Order of two Bloch levels at k = (0, 0, 1) in a face-centred orthorhombic lattice with space group F222

A particle in the infinite continuum has H = −∇² + V, with

V = 0.2 C₁ − 0.3 C₂ + 0.4 C₃
C₁ = cos 2z
C₂ = cos x cos y cos z
C₃ = sin x sin y sin z

The coordinates are the phases bᵢ·r of the conventional cell's reciprocal basis, so ∇² = ∂x² + 1.5∂y² + 0.5∂z², with energies in units of ħ²b₁²/2m. Reciprocal vectors G = (h, j, l) have integer entries that are all even or all odd, and |G|² = h² + 1.5j² + 0.5l².

At Bloch vector k = (0, 0, 1), sector A is even under (x, y, z) → (−x, −y, z) and (−x, y, −z). Sector B is even under (−x, −y, z), and odd under (−x, y, −z). Bound their lowest levels, E_A and E_B, and Δ = E_B − E_A.

Bounds are rounded outwards (lower ones down, upper ones up). Percentages, and bounds on Δ for this V, come from the printed numbers.

Term by term V ≥ −(0.2×1 + 0.3×1 + 0.4×1) = −0.9, and subdividing the cell proves V ≥ v = −0.601.

Sector A has symmetrized waves of kinetic energy 0.5, 2.5, 4.5, …, of which nine are needed.

function | kinetic energy t | mean square
f₁ = cos z | 0.5 | 1/2
f₂ = cos x cos y | 2.5 | 1/4
f₃ = cos 2x cos z | 4.5 | 1/4
f₄ = cos x cos y cos 2z | 4.5 | 1/8
f₅ = sin x sin y sin 2z | 4.5 | 1/8
f₆ = cos 3z | 4.5 | 1/2
f₇ = cos 2y cos z | 6.5 | 1/4
f₈ = cos 2x cos 2y cos z | 10.5 | 1/8
f₉ = sin 2x sin 2y sin z | 10.5 | 1/8

C₁f₁ = (1/2) f₁ + (1/2) f₆
C₂f₁ = (1/2) f₂ + (1/2) f₄
C₃f₁ = (1/2) f₅
Vf₁ = 0.1 f₁ − 0.15 f₂ − 0.15 f₄ + 0.2 f₅ + 0.1 f₆
C₁f₂ = f₄
C₂f₂ = (1/4) f₁ + (1/4) f₃ + (1/4) f₇ + (1/4) f₈
C₃f₂ = (1/4) f₉
Vf₂ = −0.075 f₁ − 0.075 f₃ + 0.2 f₄ − 0.075 f₇ − 0.075 f₈ + 0.1 f₉

So f₁ has energy θ = 0.5 + 0.1 = 0.6, and squared couplings (after normalization) w₂ = 0.15²/2 = 0.01125, w₄ = 0.15²/4 = 0.005625, w₅ = 0.2²/4 = 0.01 and w₆ = 0.1² = 0.01. Orthogonal to f₁ and f₂, H ≥ t + v ≥ 4.5 − 0.601 = 3.899. So E = 0.5867 is a lower bound if the Schur complement of H − E on f₁ and f₂ is nonnegative. Each other function lowers that by at most the product of its couplings over t + v − E, which leaves 1/2 × [[a, b], [b, c]], with
a = 0.0133 − 0.025625/3.3123 ≥ 0.00556
c = 0.95665 − 0.0128125/3.3123 − 0.0028125/5.3123 − (1/256)/9.3123 ≥ 0.95183
|b| = |−0.075 + 0.0075/3.3123| ≤ 0.07274
As a > 0 and ac ≥ b², E_A ≥ 0.5867. From above, f₁ + u f₂ has energy (0.6 − 0.15 u + 1.25 u²)/(1 + 0.5 u²), and u = 0.079 gives E_A ≤ 0.5941.

Sector B starts at t = 0.5, 2.5, 4.5, …, of which nine are needed.

function | t | mean square
g₁ = sin z | 0.5 | 1/2
g₂ = sin x sin y | 2.5 | 1/4
g₃ = cos 2x sin z | 4.5 | 1/4
g₄ = sin x sin y cos 2z | 4.5 | 1/8
g₅ = cos x cos y sin 2z | 4.5 | 1/8
g₆ = sin 3z | 4.5 | 1/2
g₇ = cos 2y sin z | 6.5 | 1/4
g₈ = sin 2x sin 2y cos z | 10.5 | 1/8
g₉ = cos 2x cos 2y sin z | 10.5 | 1/8

C₁g₁ = −(1/2) g₁ + (1/2) g₆
C₂g₁ = (1/2) g₅
C₃g₁ = (1/2) g₂ − (1/2) g₄
Vg₁ = −0.1 g₁ + 0.2 g₂ − 0.2 g₄ − 0.15 g₅ + 0.1 g₆
C₁g₂ = g₄
C₂g₂ = (1/4) g₈
C₃g₂ = (1/4) g₁ − (1/4) g₃ − (1/4) g₇ + (1/4) g₉
Vg₂ = 0.1 g₁ − 0.1 g₃ + 0.2 g₄ − 0.1 g₇ − 0.075 g₈ + 0.1 g₉

Here θ = 0.5 − 0.1 = 0.4, and w₂ = 0.2²/2 = 0.02, w₄ = 0.2²/4 = 0.01, w₅ = 0.15²/4 = 0.005625 and w₆ = 0.1² = 0.01. Keeping g₁ and g₂, with E = 0.3826 below 4.5 − 0.601:
a = 0.0174 − 0.025625/3.5164 ≥ 0.01011
c = 1.0587 − 0.015/3.5164 − 0.005/5.5164 − (1/256)/9.5164 ≥ 1.05311
|b| = |0.1 + 0.01/3.5164| ≤ 0.10285
As a > 0 and ac ≥ b², E_B ≥ 0.3826. From above, g₁ + u g₂ has energy (0.4 + 0.2 u + 1.25 u²)/(1 + 0.5 u²), and u = −0.095 gives E_B ≤ 0.3906.

So far −0.2115 ≤ Δ ≤ −0.1961, which already puts B lower. Now let P project on a sector's n functions of least kinetic energy, listed above or not. Ritz's upper bound ignores the rest. Schur's lower bound keeps the couplings to them, but lowers V to −0.601 among them. Aronszajn's lowers W = V + 0.601 ≥ 0 to WP(PWP)⁻¹PW, and also bounds the second level, which Temple's inequality needs.

sector | n | Ritz (upper) | Schur | Aronszajn | Temple | (upper − best lower)/splitting | time
A | 1 | 0.600 | 0.583 | 0.584 | 0.572 | 7.8% | 5 ms
A | 6 | 0.587779 | 0.587765 | 0.587765 | 0.587718 | 0.0069% | 5 ms
A | 14 | 0.58776738 | 0.58776648 | 0.58776649 | 0.58776179 | 0.00044% | 5 ms
B | 1 | 0.400 | 0.379 | 0.380 | 0.370 | 9.8% | 4 ms
B | 6 | 0.383756 | 0.383730 | 0.383731 | 0.383665 | 0.012% | 4 ms
B | 14 | 0.38373305 | 0.38373217 | 0.38373217 | 0.38372796 | 0.00043% | 5 ms

Hence −0.20403521 ≤ Δ ≤ −0.20403344, and B is lower. Among all the levels at this k (uncertified), E_A is band 2 and E_B is band 1.

First-order perturbation theory gives Δ = −0.2. Second order gives 0.6 − 0.01125/2 − 0.025625/4 ≈ 0.587969 for A, which is provably too high, by about 0.099% of |Δ|. For B it gives 0.4 − 0.02/2 − 0.025625/4 ≈ 0.383594, which is provably too low, by about 0.068% of |Δ|.

By Hellmann–Feynman, ⟨C⟩ is a level's slope in that term's amplitude. The means in the converged states are uncertified, and the last column is proved.

term | mean in f₁ | in state A | in g₁ | in state B | Δ without the term
C₁ | 1/2 | 0.47 | −1/2 | −0.52 | [−0.00436, −0.00435]
C₂ | 0 | 0.05 | 0 | 0.01 | [−0.210, −0.209]
C₃ | 0 | −0.01 | 0 | −0.06 | [−0.195, −0.194]